The spectral gap from a supersymmetric partner

(a) On the line let W = −(1/2)e^(−x) + 2 + (1/4)e^x and H₋ = −d²/dx² + W² − W′. Bound the gap Δ above its ground state.
(b) As in (a), with W = −(1/2)e^(−x) + 3 + (1/4)e^x.

Bounds are rounded outwards (lower ones down, upper ones up). Percentages come from the rounded numbers as printed.

(a) With Q = d/dx + W, H₋ = Q†Q annihilates the normalizable exp(−∫W). QQ† has the same spectrum without that zero, so Δ is the lowest level of H = QQ† = −d²/dx² + V, with V = W² + W′. Put y = e^(−x) > 0, so that y′ = −y and V = y²/4 − 3y/2 + 15/4 + 5/(4y) + 1/(16y²).

As H = H₋ + 2W′ and
  y(2W′ − 7/5) = y² − 7y/5 + 1/2 = (y − 7/10)² + 1/100 ≥ 0
the Bakry–Émery bound is Δ ≥ 7/5 = 1.4.

For real w(x), integrating ‖ψ′ + wψ‖² by parts gives H = A†A + U, with A = d/dx + w and U = V + w′ − w². As A†A ≥ 0, Δ ≥ inf U, and a number lies under U if the difference can be written with no negative term.

With w = ay, U = (1/4 − a²)y² − (a + 3/2)y + 15/4 + 5/(4y) + 1/(16y²), and inf U is largest near a = −0.154. For w = −y/6,
  w′ = y/6 and w² = y²/36
  U = 2y²/9 − 4y/3 + 15/4 + 5/(4y) + 1/(16y²)
  y²(U − 17/8) = 2y⁴/9 − 4y³/3 + 13y²/8 + 5y/4 + 1/16 = y(y − 13/4)²(2y/9 + 1/9) + 11y/144 + 1/16 ≥ 0
so Δ ≥ 17/8 = 2.125.

With w = by + a, U = (1/4 − b²)y² − (2ab + b + 3/2)y + 15/4 − a² + 5/(4y) + 1/(16y²), and inf U is largest near a = 1.22 and b = −0.500. For w = 5/4 − y/2,
  w′ = y/2 and w² = y²/4 − 5y/4 + 25/16
  U = y/4 + 35/16 + 5/(4y) + 1/(16y²)
  y²(U − 33/10) = y³/4 − 89y²/80 + 5y/4 + 1/16 = (1/4)y(y − 89/40)² + 79y/6400 + 1/16 ≥ 0
so Δ ≥ 33/10 = 3.3.

With w = ky + b + a/y, U = (1/4 − k²)y² − (2bk + k + 3/2)y − 2ak − b² + 15/4 + (−2ab + a + 5/4)/y + (1/16 − a²)/y², and inf U is largest near a = 0.250, b = 1.15 and k = −0.500. For w = −y/2 + 6/5 + 1/(4y),
  w′ = y/2 + 1/(4y) and w² = y²/4 − 6y/5 + 119/100 + 3/(5y) + 1/(16y²)
  U = y/5 + 64/25 + 9/(10y)
  y(U − 17/5) = y²/5 − 21y/25 + 9/10 = (1/5)(y − 21/10)² + 9/500 ≥ 0
so Δ ≥ 17/5 = 3.4.

No orthogonality is needed for an upper bound on the partner. Take ψ = φ = y^(8/5) e^(−3y/5), so that ψ′/φ = 3y/5 − 8/5. Averaging over the normalized φ², ⟨yⁿ⁺¹⟩/⟨yⁿ⟩ = (5n + 16)/6, so ⟨1/y²⟩ = 6/11, ⟨1/y⟩ = 6/11, ⟨y⟩ = 8/3 and ⟨y²⟩ = 28/3. Then
  kinetic = ⟨9y²/25 − 48y/25 + 64/25⟩ = 84/25 − 128/25 + 64/25 = 4/5
  potential = ⟨y²/4 − 3y/2 + 15/4 + 5/(4y) + 1/(16y²)⟩ = 7/3 − 4 + 15/4 + 15/22 + 3/88 = 739/264
and Δ ≤ 4/5 + 739/264 = 4751/1320 < 3.600.

So 3.400 ≤ Δ ≤ 3.600, a gap of 5.6% of Δ itself. Numerically (uncertified) Δ ≈ 3.5714. On the same scale the lower bounds 1.400, 2.125, 3.300 and 3.400 miss it by 61%, 40%, 7.6% and 4.8%, and the upper by 0.80%.

(b) Put y = e^(−x) > 0, so that y′ = −y and V = y²/4 − 5y/2 + 35/4 + 7/(4y) + 1/(16y²).

As H = H₋ + 2W′ and
  y(2W′ − 7/5) = y² − 7y/5 + 1/2 = (y − 7/10)² + 1/100 ≥ 0
the Bakry–Émery bound is Δ ≥ 7/5 = 1.4.

With w = ay, U = (1/4 − a²)y² − (a + 5/2)y + 35/4 + 7/(4y) + 1/(16y²), and inf U is largest near a = −0.0973. For w = −y/8,
  w′ = y/8 and w² = y²/64
  U = 15y²/64 − 19y/8 + 35/4 + 7/(4y) + 1/(16y²)
  y²(U − 49/16) = 15y⁴/64 − 19y³/8 + 91y²/16 + 7y/4 + 1/16 = y(y − 26/5)²(15y/64 + 1/16) + 3y/50 + 1/16 ≥ 0
so Δ ≥ 49/16 > 3.062.

With w = by + a, U = (1/4 − b²)y² − (2ab + b + 5/2)y + 35/4 − a² + 7/(4y) + 1/(16y²), and inf U is largest near a = 2.10 and b = −0.500. For w = 17/8 − y/2,
  w′ = y/2 and w² = y²/4 − 17y/8 + 289/64
  U = y/8 + 271/64 + 7/(4y) + 1/(16y²)
  y²(U − 31/6) = y³/8 − 179y²/192 + 7y/4 + 1/16 = (1/8)y(y − 179/48)² + 215y/18432 + 1/16 ≥ 0
so Δ ≥ 31/6 > 5.166.

With w = ky + b + a/y, U = (1/4 − k²)y² − (2bk + k + 5/2)y − 2ak − b² + 35/4 + (−2ab + a + 7/4)/y + (1/16 − a²)/y², and inf U is largest near a = 0.250, b = 2.05 and k = −0.500. For w = −y/2 + 33/16 + 1/(4y),
  w′ = y/2 + 1/(4y) and w² = y²/4 − 33y/16 + 1025/256 + 33/(32y) + 1/(16y²)
  U = y/16 + 1215/256 + 31/(32y)
  y(U − 4021/768) = y²/16 − 47y/96 + 31/32 = (1/16)(y − 47/12)² + 23/2304 ≥ 0
so Δ ≥ 4021/768 > 5.235.

Take ψ = φ = y^(23/10) e^(−21y/40), so that ψ′/φ = 21y/40 − 23/10. Averaging over the normalized φ², ⟨yⁿ⁺¹⟩/⟨yⁿ⟩ = 4(5n + 23)/21, so ⟨1/y²⟩ = 49/416, ⟨1/y⟩ = 7/24, ⟨y⟩ = 92/21 and ⟨y²⟩ = 1472/63. Then
  kinetic = ⟨441y²/1600 − 483y/200 + 529/100⟩ = 161/25 − 529/50 + 529/100 = 23/20
  potential = ⟨y²/4 − 5y/2 + 35/4 + 7/(4y) + 1/(16y²)⟩ = 368/63 − 230/21 + 35/4 + 49/96 + 49/6656 = 249001/59904
and Δ ≤ 23/20 + 249001/59904 < 5.307.

So 5.235 ≤ Δ ≤ 5.307, a gap of 1.4% of Δ itself. Numerically (uncertified) Δ ≈ 5.3020. On the same scale the lower bounds 1.400, 3.062, 5.166 and 5.235 miss it by 74%, 42%, 2.6% and 1.3%, and the upper by 0.094%.